Free energy of the two-species Widom–Rowlinson gas on a three-dimensional net with coordination 3, 6, 7 and 8

The infinite net has sites A, B, C and D in each cell (x,y,z). The bonds are A–A(0,1,0), A–A(0,0,1), A–B, A–B(0,−1,0), A–C, A–C(0,−1,0), B–B(0,0,1), B–D, B–D(0,−1,0), C–C(0,1,0), C–C(0,0,1), C–D(−1,0,0) and their translates, where a bare letter means cell 0. Each site is empty (0, with n = 0) or holds a particle a or b (n = 1). cᵢⱼ is 1 for two particles of different species and otherwise 0. The Boltzmann weight has a factor (1 − cᵢⱼ) for each bond and (1/6)^nᵢ for each site. Z sums these weights on a box of N sites with free boundaries. Bound p = lim (ln Z)/N, which is −βf per site.

Bounds are rounded outwards (lower ones down, upper ones up), and the gaps between them come from the printed numbers.

Give the states 0, a, b independent probabilities (6/7, 1/7, 0) on every site, which breaks no exclusion. By Gibbs–Bogoliubov, p is at least any state's entropy plus its mean log weight, here 0.4101 + (1/7) ln(1/6), so p ≥ 0.1541.

Order the sites by z, then y, then x, then letter, and write the weight as a product of one factor W per site, which depends on that site and on a few earlier ones, its shield. Summing over the last site turns its W into a number R(shield), and so on backwards, so each site multiplies Z by between min R and max R. Moving a positive factor from some sites in one W to their translates in another leaves p unchanged, and can make R more even. Each site is numbered 0, and its shield 1, 2, … is the first k of its list, but always includes those before the semicolon, with which it interacts.
A: C(0,−1,0), B(0,−1,0), A(0,−1,0), A(0,0,−1); A(0,1,−1), D(−1,0,0), C(0,0,−1), B(0,0,−1), D(0,−1,0)
B: A, D(0,−1,0), B(0,0,−1); A(0,1,−1), B(0,1,−1), A(0,2,−1), C(0,−1,0), C(0,1,−1), C(1,−1,0)
C: A, D(−1,0,0), C(0,−1,0), C(0,0,−1); B, C(0,1,−1), A(0,1,−1), A(0,2,−1), C(0,2,−1)
D: B; C(1,−1,0), C(1,0,−1), B(0,1,−1), C, A(1,1,−1), C(1,1,−1), A(1,−1,0), B(1,−1,0)
Shield states are listed up to permuting the species. States that break an exclusion within the shield cannot occur, and are left out.

With nothing moved, only the sites that interact with site 0 matter.
A: With the exclusion already obeyed on 1–3 and 2–3, W = (1 − c₀₁)(1 − c₀₂)(1 − c₀₃)(1 − c₀₄) · (1/6)^n₀, so R(0000) = 1 + 2×1/6 = 4/3, R(00ab) = R(0a0b) = R(0aab) = R(a00b) = R(a0ab) = R(aa0b) = R(aaab) = R(ab00) = R(ab0a) = R(ab0b) = 1, and otherwise R = 7/6.
B: W = (1 − c₀₁)(1 − c₀₂)(1 − c₀₃) · (1/6)^n₀, so R(000) = 1 + 2×1/6 = 4/3, R(0ab) = R(a0b) = R(aab) = R(ab0) = R(aba) = R(abb) = 1, and otherwise R = 7/6.
C: With the exclusion already obeyed on 1–3, W = (1 − c₀₁)(1 − c₀₂)(1 − c₀₃)(1 − c₀₄) · (1/6)^n₀, so R(0000) = 1 + 2×1/6 = 4/3, R(000a) = R(00a0) = R(00aa) = R(0a00) = R(0a0a) = R(0aa0) = R(0aaa) = R(a000) = R(a00a) = R(a0a0) = R(a0aa) = R(aa00) = R(aa0a) = R(aaa0) = R(aaaa) = 1 + 1/6 = 7/6, and otherwise R = 1.
D: W = (1 − c₀₁) · (1/6)^n₀, so R(0) = 1 + 2×1/6 = 4/3, R(a) = 1 + 1/6 = 7/6.
Hence 1 × 1 × 1 × 7/6 ≤ e^(4p) ≤ 4/3 × 4/3 × 4/3 × 4/3, and 0.038 ≤ p ≤ 0.288.

At k = 1, move factors from 1 of B to 0 of A; 3 of B to 0 of B; 1 of C to 0 of A; 3 of C to 0 of C; 4 of C to 0 of C and 1 of D to 0 of B.
A: With the exclusion already obeyed on 1–3 and 2–3, W = (1 − c₀₁)(1 − c₀₂)(1 − c₀₃)(1 − c₀₄) · (1/6)^n₀ · (13/14)^n₀ · (18/19)^n₀, so R(0000) = 1 + 2×39/266 = 172/133, R(00ab) = R(0a0b) = R(0aab) = R(a00b) = R(a0ab) = R(aa0b) = R(aaab) = R(ab00) = R(ab0a) = R(ab0b) = 1, and otherwise R = 305/266.
B: W = (1 − c₀₁)(1 − c₀₂)(1 − c₀₃) · (1/6)^n₀ · (14/13)^(−n₀ + n₁ + n₃) · (6/7)^n₀, so R(000) = 1 + 2×13/98 = 62/49, R(0a0) = 1 + 13/98 = 111/98, R(0ab) = R(ab0) = 14/13, R(a0a) = R(aaa) = 196/169 + 2/13 = 222/169, R(a0b) = R(aab) = R(aba) = R(abb) = 196/169, and otherwise R = 111/91.
C: With the exclusion already obeyed on 1–3, W = (1 − c₀₁)(1 − c₀₂)(1 − c₀₃)(1 − c₀₄) · (1/6)^n₀ · (19/18)^(−2n₀ + n₁ + n₃ + n₄). The 32 sums run from R(0a0b) = 1.056 to R(a0aa) = 1.176 + 0.176 = 1.352.
D: W = (1 − c₀₁) · (1/6)^n₀ · (7/6)^n₁, so R(0) = 1 + 2×1/6 = 4/3, R(a) = 7/6 + 7/36 = 49/36.
Hence, rounding outwards, 1 × 14/13 × 1.055 × 4/3 ≤ e^(4p) ≤ 172/133 × 222/169 × 1.353 × 49/36, and 0.103 ≤ p ≤ 0.286.

At k = 4, move factors from 1 of B to 0 of A; 1 of C to 0 of A; 3 of C to 0 of C; 1 of D to 0 of B; 1,3 of C to 0,1 of A; 2,3 of B to 0,4 of D and 2,4 of C to 0,3 of D.
A: With the exclusion already obeyed on 1–3 and 2–3, W = (1 − c₀₁)(1 − c₀₂)(1 − c₀₃)(1 − c₀₄) · (1/6)^n₀ · (7/8)^(2n₀ − n₀n₁), so R(0000) = 1 + 2×49/384 = 241/192, R(000a) = R(00a0) = R(00aa) = R(0a00) = R(0a0a) = R(0aa0) = R(0aaa) = 1 + 49/384 = 433/384, R(a000) = R(a00a) = R(a0a0) = R(a0aa) = R(aa00) = R(aa0a) = R(aaa0) = R(aaaa) = 1 + 7/48 = 55/48, and otherwise R = 1.
B: With the exclusion already obeyed on 3–4, W = (1 − c₀₁)(1 − c₀₂)(1 − c₀₃) · (1/6)^n₀ · (8/7)^(c₂₃ − n₀ + n₁). The 32 sums run from R(0ab0) = 8/7 to R(a000) = 8/7 + 1/6 = 55/42.
C: With the exclusion already obeyed on 1–3, W = (1 − c₀₁)(1 − c₀₂)(1 − c₀₃)(1 − c₀₄) · (1/6)^n₀ · (8/7)^(c₂₄ − n₀ + n₁ − n₁n₃ + n₃). The 32 sums run from R(00ab) = 8/7 to R(00a0) = 8/7 + 1/6 = 55/42.
D: W = (1 − c₀₁) · (1/6)^n₀ · (8/7)^(−c₀₃ − c₀₄ + n₁). The 41 sums run from R(a0bb) = 8/7 + 7/48 = 433/336 to R(0000) = 1 + 2×1/6 = 4/3.
Hence 1 × 8/7 × 8/7 × 433/336 ≤ e^(4p) ≤ 241/192 × 55/42 × 55/42 × 4/3, and 0.130 ≤ p ≤ 0.264.

Next, arbitrary moved factors are optimized for each side separately, the lower one by a local search. The upper bound is then the Markov entropy decomposition, which replaces the entropy per site by that of a site given its shield. Gaps are relative to Δ ≈ 0.223, the midpoint of the best bounds.
k | shield states | p ≥ | p ≤ | gap/Δ | time
1 | 74 | 0.217 | 0.249 | 14% | 0.3 s
2 | 77 | 0.217 | 0.249 | 14% | 0.3 s
3 | 86 | 0.218 | 0.249 | 14% | 0.3 s
4 | 131 | 0.218 | 0.244 | 12% | 0.4 s
5 | 336 | 0.219 | 0.240 | 9.4% | 0.6 s
6 | 809 | 0.219 | 0.236 | 7.6% | 1 s
7 | 1,763 | 0.2206 | 0.2293 | 3.9% | 3 s
8 | 3,974 | 0.2206 | 0.2291 | 3.8% | 11 s
9 | 9,369 | 0.2206 | 0.2260 | 2.4% | 33 s

The Bethe approximation, 0.2241, is not excluded by the bounds. At k = 5, the upper bound is 0.288 with nothing moved, 0.259 with one-site factors and 0.240 with pairs, as with all factors.

The local distribution that attains the k = 9 upper bound has, uncertified, ⟨nᵢ⟩ = 0.169, against 0.143 in the product state. With the weight (1/6)^(nᵢ) changed to w^(nᵢ), the bounds on p are these.
w | product state ≥ | k = 5 ≥ | k = 5 ≤
1/20 | 0.048 | 0.0846 | 0.0880
1/10 | 0.095 | 0.1497 | 0.1595
1/8 | 0.117 | 0.177 | 0.192
1/6 | 0.154 | 0.219 | 0.240
1/5 | 0.182 | 0.249 | 0.275
1/4 | 0.223 | 0.289 | 0.324
2/5 | 0.336 | 0.388 | 0.449